Ground-state bootstrap of two planar rotors with gear-like coupling

The angles φⱼ have period 2π, and nⱼ = −i ∂/∂φⱼ has no cut-off. H = 0.5n₁² + n₂² + V, with
  V = −cos 3φ₁ − 6 cos(2φ₁ + φ₂) − cos 3φ₂.
Bound the ground energy E₀ on both sides.

Bounds are rounded outwards (lower ones down, upper ones up). Gaps and growth factors come from the printed numbers.

The ground state is invariant under (φ₁, φ₂) → (−φ₁, −φ₂). For an angle θ, write i[H, θ] = 2κm with [θ, m] = i, and V′ = i[m, V]. The stationarity of m sin tθ is the recursion 2κt⟨m cos tθ m⟩ = ⟨V′ sin tθ⟩ − ½κt³⟨cos tθ⟩. For instance, at t = 1:
  θ = 3φ₁: κ = 4.5, m = (1/3)n₁, V′ = sin 3φ₁ + 4 sin(2φ₁ + φ₂)
    ⟨m cos θ m⟩ = (2 + 8⟨cos(φ₁ − φ₂)⟩ − 9⟨cos 3φ₁⟩ − 2⟨cos 6φ₁⟩ − 8⟨cos(5φ₁ + φ₂)⟩)/36
  θ = 2φ₁ + φ₂: κ = 3, m = (n₁ + n₂)/3, V′ = sin 3φ₁ + 6 sin(2φ₁ + φ₂) + sin 3φ₂
    ⟨m cos θ m⟩ = (6 + ⟨cos(φ₁ − φ₂)⟩ − 3⟨cos(2φ₁ + φ₂)⟩ + ⟨cos(2φ₁ − 2φ₂)⟩ − ⟨cos(5φ₁ + φ₂)⟩ − 6⟨cos(4φ₁ + 2φ₂)⟩ − ⟨cos(2φ₁ + 4φ₂)⟩)/12
  θ = 3φ₂: κ = 9, m = (1/3)n₂, V′ = 2 sin(2φ₁ + φ₂) + sin 3φ₂
    ⟨m cos θ m⟩ = (1 − 9⟨cos 3φ₂⟩ + 2⟨cos(2φ₁ − 2φ₂)⟩ − 2⟨cos(2φ₁ + 4φ₂)⟩ − ⟨cos 6φ₂⟩)/36

For a real periodic F, H is the local energy ε = (H exp F)/exp F plus a positive form in the operators ∂ⱼ − ∂ⱼF. Take
  F = 0.2 cos 3φ₁ + 0.7 cos(2φ₁ + φ₂) + 0.1 cos 3φ₂
  ∂₁F = −0.6 sin 3φ₁ − 1.4 sin(2φ₁ + φ₂)
  ∂₂F = −0.7 sin(2φ₁ + φ₂) − 0.3 sin 3φ₂
  ε = −0.87 − 0.42 cos(φ₁ − φ₂) − 0.1 cos 3φ₁ − 3.9 cos(2φ₁ + φ₂) − 0.1 cos 3φ₂ − 0.21 cos(2φ₁ − 2φ₂) + 0.09 cos 6φ₁ + 0.42 cos(5φ₁ + φ₂) + 0.735 cos(4φ₁ + 2φ₂) + 0.21 cos(2φ₁ + 4φ₂) + 0.045 cos 6φ₂
A sum of squares proves ε ≥ −4.41, so E₀ ≥ −4.41. With more harmonics,
  F = 0.4 cos(φ₁ − φ₂) + 0.12 cos 3φ₁ + 1.07 cos(2φ₁ + φ₂) + 0.08 cos 3φ₂ − 0.01 cos(5φ₁ + φ₂) − 0.05 cos(4φ₁ + 2φ₂)
  ε = −1.914225 + 0.2088 cos(φ₁ − φ₂) − 0.3958 cos 3φ₁ − 2.532 cos(2φ₁ + φ₂) − 0.06 cos(φ₁ + 2φ₂) − 0.28 cos 3φ₂ − 0.1368 cos(2φ₁ − 2φ₂) + 0.096 cos(4φ₁ − φ₂) + 0.096 cos(φ₁ − 4φ₂) + 0.0264 cos 6φ₁ + 0.2502 cos(5φ₁ + φ₂) + 1.12335 cos(4φ₁ + 2φ₂) + 0.2568 cos(2φ₁ + 4φ₂) + 0.0288 cos 6φ₂ + 0.0024 cos(5φ₁ − 2φ₂) − 0.009 cos(8φ₁ + φ₂) − 0.1002 cos(7φ₁ + 2φ₂) − 0.321 cos(6φ₁ + 3φ₂) − 0.0024 cos(5φ₁ + 4φ₂) − 0.024 cos(4φ₁ + 5φ₂) + 0.000675 cos(10φ₁ + 2φ₂) + 0.006 cos(9φ₁ + 3φ₂) + 0.015 cos(8φ₁ + 4φ₂)
Now ε ≥ −3.86, so E₀ ≥ −3.86.

At level L, an operator O combines products of up to L of V's exponentials, and of up to L − 1 with one nⱼ. Every state has ⟨O†O⟩ ≥ 0, and the ground state is stationary and has ⟨O†[H, O]⟩ ≥ 0 too. The least and greatest ⟨H⟩ that they allow bound E₀, by exactly checked semidefinite duals. The gap is from the lower bound to the best trial energy, relative to the energy gained from V, −E₀ ≈ 3.51.

L | operators | lower, from ⟨O†O⟩ alone | lower | upper | gap | seconds
1 | 9 | −4.21 | −3.94 | none | 0.12 | 0.05
2 | 39 | −3.543 | −3.5202 | −0.46 | 0.0023 | 0.5
3 | 107 | −3.5177 | −3.512195 | −3.01 | 4.6×10⁻⁶ | 19

Trial states give E₀ ≤ −3.07 (a product state) and E₀ ≤ −3.512179 (all |nⱼ| ≤ 15). With constraints left out at level 2:

restriction | lower | distance from the best trial energy grows by
no exponential multiplies an nⱼ | −3.587 | ×9.3
only multiples of one term's angle | −3.555 | ×5.3
no product of two exponentials | −3.601 | ×11
no new operator uses 3φ₁ | −3.608 | ×12
no new operator uses 2φ₁ + φ₂ | −3.73 | ×27

The constraints bound other means too. The last two columns are uncertified.

mean of | certified at level 2, with ⟨H⟩ ≤ the trial energy | an optimum of ⟨O†O⟩ ≥ 0 at level 1 | product state
cos(2φ₁ + φ₂) | [0.751, 0.764] | 0.76 | 0.70
cos 3φ₁ | [0.388, 0.466] | 0.57 | 0.62
cos 3φ₂ | [0.162, 0.197] | 0.37 | 0.32
n₁² | [1.97, 2.11] | 1.60 | 2.36
n₁n₂ | [0.672, 0.742] | 0.51 | 0 within 10⁻⁴
n₂² | [0.586, 0.658] | 0.51 | 0.91

Second-order perturbation theory gives −6.17, which is provably too low. The harmonic approximation min V + ½Σω, with min V ≈ −8 and ω ≈ 3.80, 6.97, gives −2.615, which is provably too high.